Seven particles with an exponential well: the lowest level of each permutation symmetry

Seven particles of equal mass move in the three-dimensional continuum at zero total momentum, with H = Σpᵢ²/2m + Σv(rᵢⱼ) over 21 pairs and v(r) = −4 exp(−r). Units are ħ = m = 1. Functions of their positions are sorted by Young diagrams, from the symmetric [7] to the antisymmetric [1,1,1,1,1,1,1]. Bound the bottom E of the spectrum for each diagram. Which orderings follow?

Bounds and ranges are rounded outwards (lower ends down, upper ends up). Gaps come from the printed numbers.

Pairs. At zero total momentum H is the sum over pairs of ap² + v with a = 2/7 (Hall–Post), so an even pair is above that operator's lowest even level, and an odd pair above its lowest odd one (0 if there is none). These are at least −1.094 and −0.318. On average, even pairs outnumber odd ones by the diagram's content, Σ(column − row).
Stars. H is also half the sum, over each choice of a central particle, of the others moving independently around it in ap² + v with a = 1/6 (Lévy-Leblond). They must fill its levels as if each column of the diagram were one kind of fermion. Let Fₙ be the sum of the lowest n states; labels such as 1p count the levels within a partial wave. A column of length n then contributes [(7 − n)Fₙ + nFₙ₋₁]/2. The lowest states are at or above −1.441 (1s), −0.665 (1p ×3), −0.383 (2s) and −0.183 (1d ×5).
diagram | content | even, odd pairs | pairs: E ≥
[7] | 21 | 21, 0 | −22.98
[6,1] | 14 | 17.5, 3.5 | −20.26
[5,2] | 9 | 15, 6 | −18.32
[5,1,1] | 7 | 14, 7 | −17.55
[4,3] | 6 | 13.5, 7.5 | −17.16
[4,2,1] | 3 | 12, 9 | −15.99
[4,1,1,1] | 0 | 10.5, 10.5 | −14.83
[3,3,1] | 1 | 11, 10 | −15.22
[3,2,2] | −1 | 10, 11 | −14.44
[3,2,1,1] | −3 | 9, 12 | −13.67
[3,1,1,1,1] | −7 | 7, 14 | −12.11
[2,2,2,1] | −6 | 7.5, 13.5 | −12.50
[2,2,1,1,1] | −9 | 6, 15 | −11.34
[2,1,1,1,1,1] | −14 | 3.5, 17.5 | −9.40
[1,1,1,1,1,1,1] | −21 | 0, 21 | −6.68
Stars beat pairs for none of these; for [1,1,1,1,1,1,1] they give 3.5 F₆ ≥ −14.01.

Upper bounds come from one determinant for each column, a product that has exactly that symmetry because the columns fill nested sets of oscillator orbitals, the lowest being exp(−r²/2s), filled in the order x, y, z, xx, xy, xz, yy, …. With Q quanta, their internal kinetic energy is (Q + 9)/2s, and their potential energy is a sum of Talmi integrals Iₖ, the means of v in the densities r²ᵏ exp(−r²/2s). As v is concave in r², any tangent α + λr² lies above it, and that solvable problem bounds E from the same side (envelope theory). The gap to the best lower bound is relative to the size of the lower bound.
diagram | Q | ⟨V⟩ | s | E ≤ | envelope: E ≤ | gap
[7] | 0 | 21I₀ | 0.32 | −22.40 | −17.53 | 2.5%
[6,1] | 1 | (35/2)I₀ + (7/2)I₁ | 0.354 | −19.35 | −14.28 | 4.5%
[5,2] | 2 | (59/4)I₀ + (11/2)I₁ + (3/4)I₂ | 0.391 | −16.57 | −11.34 | 9.6%
[5,1,1] | 2 | 14I₀ + 7I₁ | 0.391 | −16.44 | −11.34 | 6.3%
[4,3] | 3 | (51/4)I₀ + 6I₁ + (9/4)I₂ | 0.433 | −14.06 | −8.70 | 18%
[4,2,1] | 3 | (23/2)I₀ + (17/2)I₁ + I₂ | 0.431 | −13.84 | −8.70 | 13%
[4,1,1,1] | 3 | (21/2)I₀ + (21/2)I₁ | 0.43 | −13.65 | −8.70 | 8.0%
[3,3,1] | 4 | (39/4)I₀ + (17/2)I₁ + (11/4)I₂ | 0.477 | −11.49 | −6.34 | 25%
[3,2,2] | 4 | 9I₀ + 10I₁ + 2I₂ | 0.476 | −11.35 | −6.34 | 21%
[3,2,1,1] | 4 | (33/4)I₀ + (23/2)I₁ + (5/4)I₂ | 0.475 | −11.21 | −6.34 | 18%
[3,1,1,1,1] | 5 | (27/4)I₀ + (109/8)I₁ − 2I₂ + (21/8)I₃ | 0.527 | −9.27 | −4.23 | 23%
[2,2,2,1] | 5 | 6I₀ + (25/2)I₁ + (5/2)I₂ | 0.525 | −8.89 | −4.23 | 29%
[2,2,1,1,1] | 6 | (81/16)I₀ + (231/16)I₁ − (33/16)I₂ + (57/16)I₃ | 0.586 | −7.26 | −2.36 | 36%
[2,1,1,1,1,1] | 7 | (25/8)I₀ + (67/4)I₁ − (35/8)I₂ + (11/2)I₃ | 0.655 | −5.40 | −0.74 | 43%
[1,1,1,1,1,1,1] | 9 | (157/8)I₁ − (31/4)I₂ + (73/8)I₃ | 0.848 | −2.15 | – | 68%

What follows. The bounds order 75 of the 105 pairs of diagrams, through chains of these steps: [7] is below [6,1]; [6,1] is below [5,2], [5,1,1] and [4,3]; [5,2] and [5,1,1] are below [4,2,1], [4,1,1,1], [3,3,1] and [3,2,2]; [4,3] and [4,2,1] are below [3,2,1,1], [3,1,1,1,1], [2,2,2,1] and [2,2,1,1,1]; [4,1,1,1] is below [3,1,1,1,1], [2,2,2,1], [2,2,1,1,1] and [2,1,1,1,1,1]; [3,3,1] and [3,2,2] are below [2,2,1,1,1] and [2,1,1,1,1,1]; and more. The step from [7] to [6,1] costs between 2.1 and 3.7.